Is Seidl's plan optimal for four electrons with a softened Coulomb repulsion?

On a continuous line, the unit cells from x = 0 to 8 have constant densities ρ = A 0.7, B 0.6, C 0.7, D 0.25, E 0.25, F 0.5, G 0.8, H 0.2. Pairs at distance d repel with w = 1/√(d² + 4). V is the least mean repulsion of any plan, a joint distribution of the 4 positions with density ρ.

Bounds on V are rounded outwards (lower ones down, upper ones up), and percentages come from the printed numbers. Numbers after “at least” are rounded down, and those after “within” up, as is the constant κ.

With ∫xρ = 14.45 and ∫x²ρ ≈ 74.53, the mean d² of a pair is at most (2/3)(74.53 − 208.8/4) ≈ 14.9, which would need a fixed centre of mass. As w is falling and convex in d², V ≥ 1.380.

The running totals of ρ are 0.7, 1.3, 2, 2.25, 2.5, 3, 3.8, 4. Seidl's plan puts particles where they reach t, t + 1, t + 2 and t + 3, for t uniform in (0, 1), moving linearly through
t | positions | repulsion, at the unrounded positions
0 | 0, 1.5, 3, 6 | 1.716
0.25 | 0.36, 1.92, 4, 6.31 | 1.675
0.3 | 0.43, 2, 4.2, 6.38 | 1.669
0.5 | 0.71, 2.29, 5, 6.63 | 1.659
0.7 | 1, 2.57, 5.4, 6.88 | 1.663
0.8 | 1.17, 2.71, 5.6, 7 | 1.669
1 | 1.5, 3, 6, 8 | 1.567
Integrating over t gives V ≤ 1.661513. The plan would be optimal if w were convex in d, but w is concave below d ≈ 1.41. The tangent at d = 2.55 stays under w down to 0, and using it on that stretch makes w convex and gives V ≥ 1.641083. The two differ because neighbours come within 1.40.

A plan on cell centres becomes a continuous one, with the same distances, when all particles slide together across their cells. This one gives V ≤ 1.678:
probability | cells | d | repulsion, rounded
0.05 | ABDG | 1, 3, 6, 2, 5, 3 | 0.447 + 0.277 + 0.158 + 0.354 + 0.186 + 0.277 = 1.699
0.2 | ACDG | 2, 3, 6, 1, 4, 3 | 0.354 + 0.277 + 0.158 + 0.447 + 0.224 + 0.277 = 1.737
0.3 | ACFG | 2, 5, 6, 3, 4, 1 | 0.354 + 0.186 + 0.158 + 0.277 + 0.224 + 0.447 = 1.646
0.15 | ACFH | 2, 5, 7, 3, 5, 2 | 0.354 + 0.186 + 0.137 + 0.277 + 0.186 + 0.354 = 1.494
0.25 | BBEG | 0, 3, 5, 3, 5, 2 | 0.500 + 0.277 + 0.186 + 0.277 + 0.186 + 0.354 = 1.780
0.05 | BCFH | 1, 4, 6, 3, 5, 2 | 0.447 + 0.224 + 0.158 + 0.277 + 0.186 + 0.354 = 1.646

For a lower bound, take any plan and round each coordinate up or down at random, independently and without bias, to a mesh of spacing h. That adds a variance of h²/6 on average, so if w″ ≤ κ the repulsion rises by at most κh²/6 for each pair, or κh² in all. Here w″ peaks at d² = 6, and κ = 0.0253 suffices. Whatever the plan, each cell's weight goes equally to its ends, giving node occupations m. So for any potential u on the nodes, the rounded plan costs at least the mesh bound, Σmu + min(repulsion − Σu), minimized over all their configurations. For h = 1, with an optimal u rounded:
x = 0, 1, 2, 3, 4, 5, 6, 7, 8: m = 0.35, 0.65, 0.65, 0.475, 0.25, 0.375, 0.65, 0.5, 0.1; u = 0.11, 0.278, 0.412, 0.433, 0.361, 0.308, 0.286, 0.152, 0
Rounded down, Σmu is 1.1603 and the minimum is 0.4949, with particles at 1, 3, 5 and 7.

Finer meshes, with upper bounds from sliding plans across cells of side h (the best of which stands for V in gap/V), give
h | nodes | mesh bound | κh², rounded up | V ≥ | V ≤ | gap/V | time
1 | 9 | 1.655 | 0.026 | 1.629 | 1.678 | 3.0% | 0.02 s
1/2 | 17 | 1.6605 | 0.0064 | 1.6541 | 1.6640 | 0.60% | 0.03 s
1/4 | 33 | 1.6602 | 0.0016 | 1.6586 | 1.6620 | 0.20% | 0.08 s
1/8 | 65 | 1.66053 | 0.00040 | 1.66013 | 1.66094 | 0.049% | 0.6 s
1/16 | 129 | 1.660606 | 0.000099 | 1.660507 | 1.660701 | 0.012% | 8 s

In the finest mesh plan, particles come as close as 0.062, and the centre of mass has variance 0.26, against 0.30 in Seidl's. A particle's mean distance to its nearest neighbour, by its cell, is (uncertified)
cell | A | B | C | D | E | F | G | H
Seidl's plan | 1.56 | 1.54 | 1.56 | 1.79 | 1.95 | 1.59 | 2.01 | 1.70
mesh plan | 1.62 | 1.37 | 1.62 | 1.72 | 1.99 | 1.51 | 1.98 | 1.83

The best of these bounds are 1.660507 ≤ V ≤ 1.660701, so Seidl's plan is too high by at least 0.048%. Changing the range in w = 1/√(d² + s), and taking the better of the mesh h = 1/8 and the bounds from Seidl's plan:
s | V ≥ | V ≤ | Seidl's plan | which is
0.25 | 2.1861 | 2.1862 | 2.1862 | optimal, as the tangent at d = 0.64 leaves w unchanged at all its distances
1 | 2.0262 | 2.0263 | 2.0263 | optimal, as the tangent at d = 1.28 leaves w unchanged at all its distances
9 | 1.36303 | 1.36338 | 1.36960 | too high by at least 0.45%
36 | 0.85931 | 0.85940 | 0.86404 | too high by at least 0.53%